Order of two Bloch levels at k = (1/2, 0, −1/2) in a monoclinic lattice with space group P2₁/m

A particle in the infinite continuum has H = −∇² + V, with

V = −0.1 C₁ − 0.2 C₂ + 0.1 C₃
C₁ = cos x
C₂ = sin x sin y
C₃ = cos z

The coordinates are the phases bᵢ·r of the cell's reciprocal basis, so ∇² = ∂x² + 0.5∂x∂z + 0.75∂y² + 2∂z², with energies in units of ħ²b₁²/2m. Reciprocal vectors G = (h, j, l) have integer entries, and |G|² = h² + 0.5hl + 0.75j² + 2l².

At Bloch vector k = (1/2, 0, −1/2), sector A is even under (x, y, z) → (−x, −y, −z) and (−x, y + π, −z). Sector B is even under (x, −y + π, z), and odd under (−x, −y, −z). Bound their lowest levels, E_A and E_B, and Δ = E_B − E_A.

Bounds are rounded outwards (lower ones down, upper ones up). Percentages and bounds on Δ come from the printed numbers.

Term by term V ≥ −(0.1×1 + 0.2×1 + 0.1×1) = −0.4, and subdividing the cell proves V ≥ v = −0.324.

Sector A has symmetrized waves of kinetic energy 0.625, 0.875, 1.375, …, of which twelve are needed.

function | kinetic energy t | mean square
f₁ = cos(x/2 − z/2) | 0.625 | 1/2
f₂ = cos(x/2 + z/2) | 0.875 | 1/2
f₃ = sin(x/2 − z/2) sin y | 1.375 | 1/4
f₄ = sin(x/2 + z/2) sin y | 1.625 | 1/4
f₅ = cos(3x/2 − z/2) | 2.375 | 1/2
f₆ = sin(3x/2 − z/2) sin y | 3.125 | 1/4
f₇ = cos(3x/2 + z/2) | 3.125 | 1/2
f₈ = cos(x/2 − z/2) cos 2y | 3.625 | 1/4
f₉ = sin(3x/2 + z/2) sin y | 3.875 | 1/4
f₁₀ = cos(x/2 − 3z/2) | 4.375 | 1/2
f₁₁ = sin(x/2 + 3z/2) sin y | 5.875 | 1/4
f₁₂ = cos(3x/2 + z/2) cos 2y | 6.125 | 1/4

C₁f₁ = (1/2) f₂ + (1/2) f₅
C₂f₁ = (1/2) f₄ + (1/2) f₆
C₃f₁ = (1/2) f₂ + (1/2) f₁₀
Vf₁ = −0.1 f₄ − 0.05 f₅ − 0.1 f₆ + 0.05 f₁₀
C₁f₄ = −(1/2) f₃ + (1/2) f₉
C₂f₄ = (1/4) f₁ − (1/4) f₇ − (1/4) f₈ + (1/4) f₁₂
C₃f₄ = (1/2) f₃ + (1/2) f₁₁
Vf₄ = −0.05 f₁ + 0.1 f₃ + 0.05 f₇ + 0.05 f₈ − 0.05 f₉ + 0.05 f₁₁ − 0.05 f₁₂

So f₁ has energy θ = 0.625, and squared couplings (after normalization) w₄ = 0.1²/2 = 0.005, w₅ = 0.05² = 0.0025, w₆ = 0.1²/2 = 0.005 and w₁₀ = 0.05² = 0.0025. Orthogonal to f₁ and f₄, H ≥ t + v ≥ 0.875 − 0.324 = 0.551. So E = 0.5509 is a lower bound if the Schur complement of H − E on f₁ and f₄ is nonnegative. Each other function lowers that by at most the product of its couplings over t + v − E, which leaves 1/2 × [[a, b], [b, c]], with
a = 0.0741 − 0.0025/1.5001 − 0.005/2.2501 − 0.0025/3.5001 ≥ 0.06949
c = 0.53705 − 0.005/0.5001 − 0.0025/2.2501 − 0.00125/2.7501 − 0.00125/3.0001 − 0.00125/5.0001 − 0.00125/5.2501 ≥ 0.52458
b = −0.05
As a > 0 and ac ≥ b², E_A ≥ 0.5509. From above, f₁ + u f₄ has energy (0.625 − 0.1 u + 0.8125 u²)/(1 + 0.5 u²), and u = 0.1 gives E_A ≤ 0.6201.

Sector B starts at t = 0.625, 0.875, 1.375, …, of which ten are needed.

function | t | mean square
g₁ = sin(x/2 − z/2) | 0.625 | 1/2
g₂ = sin(x/2 + z/2) | 0.875 | 1/2
g₃ = cos(x/2 − z/2) sin y | 1.375 | 1/4
g₄ = cos(x/2 + z/2) sin y | 1.625 | 1/4
g₅ = sin(3x/2 − z/2) | 2.375 | 1/2
g₆ = cos(3x/2 − z/2) sin y | 3.125 | 1/4
g₇ = sin(3x/2 + z/2) | 3.125 | 1/2
g₈ = cos(3x/2 + z/2) sin y | 3.875 | 1/4
g₉ = sin(x/2 − 3z/2) | 4.375 | 1/2
g₁₀ = sin(x/2 + 3z/2) | 5.125 | 1/2

C₁g₁ = −(1/2) g₂ + (1/2) g₅
C₂g₁ = (1/2) g₄ − (1/2) g₆
C₃g₁ = (1/2) g₂ + (1/2) g₉
Vg₁ = 0.1 g₂ − 0.1 g₄ − 0.05 g₅ + 0.1 g₆ + 0.05 g₉
C₁g₂ = −(1/2) g₁ + (1/2) g₇
C₂g₂ = (1/2) g₃ − (1/2) g₈
C₃g₂ = (1/2) g₁ + (1/2) g₁₀
Vg₂ = 0.1 g₁ − 0.1 g₃ − 0.05 g₇ + 0.1 g₈ + 0.05 g₁₀

Here θ = 0.625, and w₂ = 0.1² = 0.01, w₄ = 0.1²/2 = 0.005, w₅ = 0.05² = 0.0025, w₆ = 0.1²/2 = 0.005 and w₉ = 0.05² = 0.0025. Keeping g₁ and g₂, with E = 0.578 below 1.375 − 0.324:
a = 0.047 − 0.005/0.723 − 0.0025/1.473 − 0.005/2.223 − 0.0025/3.473 ≥ 0.0354
c = 0.297 − 0.005/0.473 − 0.0025/2.223 − 0.005/2.973 − 0.0025/4.223 ≥ 0.283
b = 0.1
As a > 0 and ac ≥ b², E_B ≥ 0.578. From above, g₁ + u g₂ has energy (0.625 + 0.2 u + 0.875 u²)/(1 + u²), and u = −0.35 gives E_B ≤ 0.590.

So far −0.0421 ≤ Δ ≤ 0.0391, which leaves the order open. Now let P project on a sector's n functions of least kinetic energy, listed above or not. Ritz's upper bound ignores the rest. Schur's lower bound keeps the couplings to them, but lowers V to −0.324 among them. Aronszajn's lowers W = V + 0.324 ≥ 0 to WP(PWP)⁻¹PW, and also bounds the second level, which Temple's inequality needs.

sector | n | Ritz (upper) | Schur | Aronszajn | Temple | (upper − best lower)/splitting | time
A | 1 | 0.625 | 0.550 | 0.550 | no bound | 215% | 4 ms
A | 3 | 0.625 | 0.612 | 0.613 | 0.561 | 34% | 5 ms
A | 7 | 0.61653 | 0.61578 | 0.61579 | 0.60608 | 2.1% | 5 ms
A | 16 | 0.6158548 | 0.6158489 | 0.6158489 | 0.6157211 | 0.017% | 5 ms
A | 36 | 0.61584930 | 0.61584925 | 0.61584925 | 0.61584746 | 0.00014% | 8 ms
B | 1 | 0.63 | 0.47 | 0.49 | 0.26 | 402% | 5 ms
B | 3 | 0.590 | 0.578 | 0.578 | 0.542 | 34% | 5 ms
B | 7 | 0.58193 | 0.58095 | 0.58096 | 0.57137 | 2.8% | 5 ms
B | 16 | 0.5810339 | 0.5810288 | 0.5810288 | 0.5809414 | 0.015% | 6 ms
B | 36 | 0.58102916 | 0.58102911 | 0.58102911 | 0.58102778 | 0.00014% | 8 ms

Hence −0.03482019 ≤ Δ ≤ −0.03482009, and B is lower. Among all the levels at this k (uncertified), E_A is band 2 and E_B is band 1.

First-order perturbation theory gives Δ = 0, missing the splitting. Second order gives 0.625 − 0.005/1 − 0.0025/1.75 − 0.005/2.5 − 0.0025/3.75 ≈ 0.615905 for A, which is provably too high, by about 0.16% of |Δ|. For B it gives 0.625 − 0.01/0.25 − 0.005/1 − 0.0025/1.75 − 0.005/2.5 − 0.0025/3.75 ≈ 0.575905, which is provably too low, by about 15% of |Δ|.

Against E_A ≈ 0.6158493, at n = 7 the Ritz value, 0.6165296, is 0.0006803 too high and the Schur bound, 0.6157880, is 0.0000613 too low. The omitted part of the state has mean kinetic energy 4.4 and mean potential −0.02 (uncertified), where the bound assumes −0.324. Giving every omitted function the least of their kinetic energies, 3.625, makes the Schur bound 0.6155779, which multiplies its error by 4.4. Using the floor −0.4 instead makes the Schur bound 0.6157712, which multiplies its error by 1.3.